Casimir inequalities for a spin-(1, ½) Heisenberg strip with two sites, two triangles and four squares per cell

Each cell n ∈ ℤ has spins aₙ and bₙ of lengths 1 and ½ (ħ = 1), and

H = Σₙ [aₙ·bₙ + bₙ·aₙ₊₂ + aₙ·aₙ₊₁ + aₙ·aₙ₊₂ + bₙ·bₙ₊₁].

Bound the ground-state energy per cell, e, in exact rationals by adding angular momenta.

Bounds and percentage ranges are rounded outwards (lower ends down, upper ends up), but a fraction's decimal after ≈ is rounded to the nearest. The gap and percentages come from the printed bounds.

Averaged over n, let x = ⟨aₙ·bₙ + bₙ·aₙ₊₂⟩/2, y = ⟨aₙ·aₙ₊₁⟩, z = ⟨aₙ·aₙ₊₂⟩ and u = ⟨bₙ·bₙ₊₁⟩, so that e = 2x + y + z + u. A block here is two groups of spins, with one coupling inside each and one between them. The pairs in a group of total length A add up to [A(A + 1) − Σs(s + 1)]/2, and groups of lengths A ≥ B have a scalar product in [−B(A + 1), AB]. A block's lowest level, averaged over its images under the lattice's symmetries, is a linear inequality on the means, and a linear program combines these.

Single bonds give x ≥ −1, y ≥ −2, z ≥ −2 and u ≥ −3/4, so e ≥ −2 − 2 − 2 − 3/4 = −27/4 = −6.75.

Blocks of three spins:
- (a₁ + b₁ + a₃)² ≥ 3/4 (spin ½ or more) puts its three pairs' sum at or above (3/4 − 2×2 − 3/4)/2, so 2x + z ≥ −2 (the last optimum had −4).
- With a₁ + a₃ of length 0, 1 or 2, 4 b₁·(a₁ + a₃) + a₁·a₃ is at least 0 − 2 = −2, −4 − 1 = −5 or −6 + 1 = −5, so 8x + z ≥ −5 (was −10).
- With a₁ + a₃ of length 0, 1 or 2, 2 a₂·(a₁ + a₃) + a₁·a₃ is at least 0 − 2 = −2, −4 − 1 = −5 or −6 + 1 = −5, so 4y + z ≥ −5 (was −10).
- b₂·(b₁ + b₃) ≥ −½×(1 + 1), so u ≥ −1/2 (was −3/4).
Then e = (2/3)(2x + z) + (1/12)(8x + z) + (1/4)(4y + z) + u ≥ −4/3 − 5/12 − 5/4 − 1/2 = −7/2 = −3.5. An optimal point is x = −1/2, y = −1, z = −1, u = −1/2.

Blocks of four spins:
- With a₂ + a₃ of length 0, 1 or 2, 2 (a₁ + a₄)·(a₂ + a₃) + 3 a₂·a₃ is at least 0 − 6 = −6, −6 − 3 = −9 or −12 + 3 = −9, so 7y + 4z ≥ −9 (was −11).
Then e = (5/21)(2x + z) + (4/21)(8x + z) + (1/7)(7y + 4z) + u ≥ −10/21 − 20/21 − 9/7 − 1/2 = −45/14 ≈ −3.2143. An optimal point is x = −1/2, y = −5/7, z = −1, u = −1/2. Such blocks of five or six gain nothing in x, y, z and u alone.

Bring in the uncoupled p = ⟨bₙ·aₙ₊₁⟩ and q = ⟨aₙ·bₙ₊₁ + bₙ·aₙ₊₃⟩/2, which must cancel in the end:
- With a₁ + b₂ + a₃ of length ½, 3/2 or 5/2, 3 b₁·(a₁ + b₂ + a₃) + a₁·b₂ + a₁·a₃ + b₂·a₃ is at least −9/4 − 2 = −17/4, −15/4 − 1/2 = −17/4 or −21/4 + 2 = −13/4, so 6x + z + 3u + p + q ≥ −17/4.
- With a₁ + b₂ + a₃ of length ½, 3/2 or 5/2, 5 b₁·(a₁ + b₂ + a₃) + a₁·b₂ + a₁·a₃ + b₂·a₃ is at least −15/4 − 2 = −23/4, −25/4 − 1/2 = −27/4 or −35/4 + 2 = −27/4, so 10x + z + 5u + p + q ≥ −27/4.
- With a₁ + a₃ of length 0, 1 or 2, −2 b₂·(a₁ + a₃) + a₁·a₃ is at least 0 − 2 = −2, −1 − 1 = −2 or −2 + 1 = −1, so z − 2p − 2q ≥ −2.
Then e = (3/14)(6x + z + 3u + p + q) + (1/14)(10x + z + 5u + p + q) + (1/7)(7y + 4z) + (1/7)(z − 2p − 2q) ≥ −51/56 − 27/56 − 9/7 − 2/7 = −83/28 ≈ −2.9643. An optimal point is x = −3/8, y = −5/7, z = −1, u = −1/2, p = 1/2, q = 0.

Bring in the uncoupled r = ⟨bₙ·bₙ₊₂⟩, which must cancel in the end:
- With b₁ + a₂ + b₂ + a₃ of length 0, 1, 2 or 3, 2 (a₁ + a₄)·(b₁ + a₂ + b₂ + a₃) + 3 (b₁·a₂ + b₁·b₂ + b₁·a₃ + a₂·b₂ + a₂·a₃ + b₂·a₃) is at least 0 − 33/4 = −33/4, −6 − 21/4 = −45/4, −12 + 3/4 = −45/4 or −16 + 39/4 = −25/4, so 10x + 7y + 4z + 3u + 6p + 4q ≥ −45/4.
- With b₁ + a₂ + b₃ + a₄ of length 0, 1, 2 or 3, 4 b₂·(b₁ + a₂ + b₃ + a₄) + b₁·a₂ + b₁·b₃ + b₁·a₄ + a₂·b₃ + a₂·a₄ + b₃·a₄ is at least 0 − 11/4 = −11/4, −4 − 7/4 = −23/4, −6 + 1/4 = −23/4 or −8 + 13/4 = −19/4, so 8x + z + 8u + 2p + 2q + r ≥ −23/4.
- With b₁ + b₃ and a₂ + a₄ of lengths (0, 0), (0, 1), (0, 2), (1, 0), (1, 1) or (1, 2), −2 (b₁ + b₃)·(a₂ + a₄) + b₁·b₃ + a₂·a₄ is at least −11/4, −7/4, 1/4, −7/4, −11/4 or −11/4, so z − 4p − 4q + r ≥ −11/4.
- With a₂ + b₃ of length ½ or 3/2, −3 b₁·(a₂ + b₃) + a₂·b₃ is at least −3/4 − 1 = −7/4 or −9/4 + 1/2 = −7/4, so −3p + q − 3r ≥ −7/4.
Then e = (25/217)(10x + 7y + 4z + 3u + 6p + 4q) + (3/31)(2x + z) + (71/868)(8x + z + 8u + 2p + 2q + r) + (6/217)(7y + 4z) + (69/434)(z − 2p − 2q) + (79/868)(z − 4p − 4q + r) + (25/434)(−3p + q − 3r) ≥ −1125/868 − 6/31 − 1633/3472 − 54/217 − 69/217 − 869/3472 − 25/248 = −1249/434 ≈ −2.8779. An optimal point is x = −25/62, y = −131/217, z = −37/31, u = −17/62, p = 123/248, q = −23/248, r = 7/124.

All two-group blocks of up to six among nine consecutive spins (ordered a₁, b₁, a₂, …), with 13 unknowns, give e ≥ −2.7084 from 11 inequalities, a separate certificate that is not printed. The uncoupled p, q and r were picked with hindsight, by trying subsets of the means in this program's certificate.

From above, take products of blocks in which two groups at full length are coupled to their least total spin. The projection theorem gives the moments, and a bond between blocks has their product. Periods of 1, 2, 3 and 4 cells were searched.
- Single spins, repeated every two cells: point a₁, b₂ up and b₁, a₂ down. Then x = −1/2, y = −1, z = 1 and u = −1/4, so e ≤ −5/4 = −1.25.
- Pairs, repeated every four cells: couple a₃ with a₄ to a singlet, so that ⟨a₃·a₄⟩ = −2; point a₁, b₂, b₄ up and b₁, a₂, b₃ down. Then x = (−4×1/2 + 4×0)/8 = −1/4, y = (−1 + 2×0 − 2)/4 = −3/4, z = 0 and u = −1/4, so e ≤ −3/2 = −1.5.
- Up to four spins, repeated every two cells: couple a₁ + b₂ (spin 3/2) with b₁ + a₂ (spin 3/2) to a singlet, so that, for example, ⟨a₁·a₂⟩ = −5/3, ⟨b₁·b₂⟩ = −5/12 and ⟨a₁·b₁⟩ = −5/6. Then x = (−2×5/6 + 2×0)/4 = −5/12, y = (−5/3 + 0)/2 = −5/6, z = 0 and u = (−5/12 + 0)/2 = −5/24, so e ≤ −15/8 = −1.875.

Numerically, weighted clusters of 10 spins certify e ≥ −2.435 (1 s for the best cluster tried), and a matrix-product state of bond dimension 32 certifies e ≤ −2.276 (2 s). The gap between the rational bounds −2.7084 (from all two-group blocks) and −15/8 is 0.833, about 37% of |e| ≈ 2.276. By the numerical bounds, the rational lower bound's own error is 32 to 52% of that gap.

The matrix-product state has x = −0.4524, y = −0.8121, z = −0.2625, u = −0.2967, p = 0.4349, q = 0.0695 and r = 0.0852 (uncertified). Its excess over −1249/434, which includes its own error, is the sum of each inequality's slack times its multiplier:

inequality | slack | multiplier | product
10x + 7y + 4z + 3u + 6p + 4q ≥ −45/4 | 1.9886 | 25/217 | 0.2291
2x + z ≥ −2 | 0.8327 | 3/31 | 0.0806
8x + z + 8u + 2p + 2q + r ≥ −23/4 | 0.5887 | 71/868 | 0.0482
7y + 4z ≥ −9 | 2.2653 | 6/217 | 0.0626
z − 2p − 2q ≥ −2 | 0.7287 | 69/434 | 0.1159
z − 4p − 4q + r ≥ −11/4 | 0.5551 | 79/868 | 0.0505
−3p + q − 3r ≥ −7/4 | 0.2592 | 25/434 | 0.0149

These products, from the rounded means, add up to 0.6018.